Weighted cluster bounds for the Hubbard model on the diamond chain with flux π at n = 1

Spin-½ electrons move on an infinite one-dimensional lattice with sites A, B and C in each cell. Each cell's bonds, with the far end's cell offset in brackets, are A–B, A–C, B–A(1), with t = 1; C–A(1), with t = −1. Coordination numbers are 4 for A, and 2 for B and C.

  H = −Σ_bonds t T_ij + Σ_sites (U/2) q_i²,

with T_ij = Σ_σ (c†_iσ c_jσ + h.c.) and q_i = n_i − 1. Here U = 12. There is n = 1 electron per site, and e is the ground-state energy per site. How well do clusters of 2 to 7 sites, and stars, bound e from below?

Bounds are rounded outwards (lower ones down, upper ones up), and levels are rounded down unless marked “about”. Unless stated otherwise, gaps and percentages come from the printed numbers.

Single bonds. Sharing each site's terms equally among its bonds writes H as a sum of two-site operators h.
  4 per cell (1 = A, 2 = B): h = −T_12 + 1.5 q_1² + 3 q_2². Its covalent and even ionic singlets form [[0, −2], [−2, 4.5]]. With N = 0 to 4 electrons the lowest levels are 4.5, 1, 2.25 − 0.25√145 ≥ −0.7604, 1 and 4.5.
The minima add, so e ≥ 4 × (−0.7604)/3 ≥ −1.0139.

Stars. Give each site its own terms and half of each of its bonds. Its neighbours then enter through a single orbital 2, with hopping ½√(Σt²).
  A: Σt² = 4 × 1², so h = −T_12 + 6 q_1², with lowest levels 6, 3 − √10 ≥ −0.1623, 3 − √13 ≥ −0.6056, 3 − √10 ≥ −0.1623 and 6 for N = 0 to 4.
  B and C: Σt² = 2 × 1², so h = −√0.5 T_12 + 6 q_1², with lowest levels 6, 3 − 0.5√38 ≥ −0.0823, 3 − √11 ≥ −0.3167, 3 − 0.5√38 ≥ −0.0823 and 6 for N = 0 to 4.
So e ≥ [−0.6056 + 2 × (−0.3167)]/3 = −0.4130.

Upper bounds come from trial states. Uncorrelated sites, filled at random so as to minimize just the on-site terms, have energy 0. A Hartree–Fock state (local spins up to 0.49, a net spin of 0.17 per site) gives e ≤ −0.2206. A matrix-product state of bond dimension 16 gives e ≤ −0.2703, with Sᶻ = 1/2 per cell. A gap is the distance from a lower bound to −0.2703, relative to the energy 0.2703 gained over the uncorrelated sites.

Anderson's clusters. Averaging a ground state over the lattice's symmetries keeps its energy and gives equivalent terms equal means. The equivalent sites are B ~ C. Symmetries may change signs of c, so within a type a hopping on a bond of opposite t counts with a minus sign. So if a cluster operator h has the same total coefficient, for each type of term, as one cell of H, then 3e = ⟨h⟩, which is at least the lowest level λ of h over all sectors of particle number and Sᶻ. Particle–hole symmetry makes a chemical potential unnecessary. A cluster's means refer to the lowest state of h, or to a mixture if there are several. The table gives the lower bound on e when each total is shared equally, and when the shares are optimized. Sites are named by position, so B1 is site B of cell 1.
row | sites | shape | bonds | largest sector | equal weights | optimized | gap | seconds
(a) | A0 B0 C0 | path | 2 | 9 | −0.6045 | −0.6045 | 124% | <0.1
(b) | A0 B0 A1 | path | 2 | 9 | −0.5165 | −0.5165 | 91% | <0.1
(c) | A0 B0 C0 A1 | 4-ring | 4 | 36 | −0.4502 | −0.4502 | 67% | <0.1
(d) | A0 B0 C0 A1 B1 | 4-ring, one dangling site | 5 | 100 | −0.4157 | −0.3528 | 31% | 0.1
(e) | A0 B0 C0 A1 B1 C1 | 4-ring, two dangling sites | 6 | 400 | −0.3803 | −0.2973 | 10% | 0.3
(f) | A0 B0 C0 A1 B1 C1 A2 | two 4-rings | 8 | 1225 | −0.3567 | −0.2839 | 5.0% | 2
Optimized, (d) with 5 sites beats every equal-weight row.

Number the sites as listed, from 1. Row (d) has bonds 12 13 24 34 45. Its optimized weights round to
  h = −0.47 T_12 − 0.47 T_13 − 1.15 T_24 + 1.15 T_34 − 0.76 T_45 − 0.17 q_1² + 6.17 q_4² + 5.82 q_2² + 5.83 q_3² + 0.35 q_5².
With 0, 1, 2, … electrons the lowest levels are about 18.00, 10.32, 4.13, −0.64, −1.053, −1.058, −1.053, −0.64, 4.13, 10.32, 18.00. The proved minimum gives e ≥ −1.0585/3 ≥ −0.3529. A separate certificate, not shown, has less rounded coefficients, and its own minimum over all particle numbers gives −0.3528.

Row (e) has bonds 12 13 24 34 45 46. Its optimized weights round to
  h = −0.39 T_12 − 0.39 T_13 − 0.99 T_24 + 0.99 T_34 − 1.24(T_45 + T_46)/2 − 0.12 q_1² + 6.12 q_4² + 5.49 q_2² + 5.49 q_3² + 1.02(q_5² + q_6²)/2.
The levels are about 18.00, 10.69, 4.88, 0.21, −0.43, −0.895, −0.892, −0.895, −0.43, 0.21, 4.88, 10.69, 18.00. The proved minimum gives e ≥ −0.8951/3 ≥ −0.2984. A separate certificate with less rounded coefficients gives −0.2973.

Row (f) has bonds 12 13 24 34 45 46 57 67. In its certificate, h is the sum over rows of the coefficient times the average of the operators.
operators | equal share | mean at equal shares (uncertified) | optimized coefficient, rounded
T_ij, total −4:
  T_12 | 1/8 | 0.58 | −0.213
  T_13 | 1/8 | 0.58 | −0.213
  T_24 | 1/8 | 0.47 | −0.787
  −T_34 | 1/8 | 0.47 | −0.787
  T_45 | 1/8 | 0.47 | −0.787
  T_46 | 1/8 | 0.47 | −0.787
  T_57 | 1/8 | 0.58 | −0.213
  −T_67 | 1/8 | 0.58 | −0.213
q_i² on A, total 6:
  q_1² | 1/3 | 0.06 | −0.06
  q_4² | 1/3 | 0.09 | 6.119
  q_7² | 1/3 | 0.06 | −0.059
q_i² on B and C, total 12:
  q_2² | 1/4 | 0.05 | 3
  q_3² | 1/4 | 0.05 | 3
  q_5² | 1/4 | 0.05 | 3.003
  q_6² | 1/4 | 0.05 | 2.997
The levels are about 18.00, 11.22, 7.47, 4.59, 1.68, −0.851, −0.850, −0.852, −0.850, −0.851, 1.68, 4.59, 7.47, 11.22, 18.00. The proved minimum gives e ≥ −0.8516/3 ≥ −0.2839. Equal weights let ⟨−T_67⟩ exceed ⟨T_46⟩ by 0.11, and the optimum brings both to about 0.42.

Reweighting (f) gains 0.0728, or 84% of its gap at equal weights. By the unrounded bounds of separate runs, reweighting only q_i² gives 7% of that gain and only T_ij gives 7%.

The gap 0.0136 of (f) splits among the terms of H by the difference of their uncertified means (each T as on the first bond of its type):
term | coefficient per site | mean in the bound | in the best trial state | part of the gap
T_ij | −4/3 | 0.42359 | 0.40091 | 0.03024
q_i² on A | 2 | 0.06949 | 0.06444 | −0.01010
q_i² on B and C | 4 | 0.03550 | 0.03382 | −0.00672
These approximate parts add up to 0.01342.

Result: −0.2839 ≤ e ≤ −0.2703, a gap of 5.0%. The lower bound comes from row (f), as worked above. The best mean-field energy found, −0.2206, is too high by 0.0497 to 0.0633.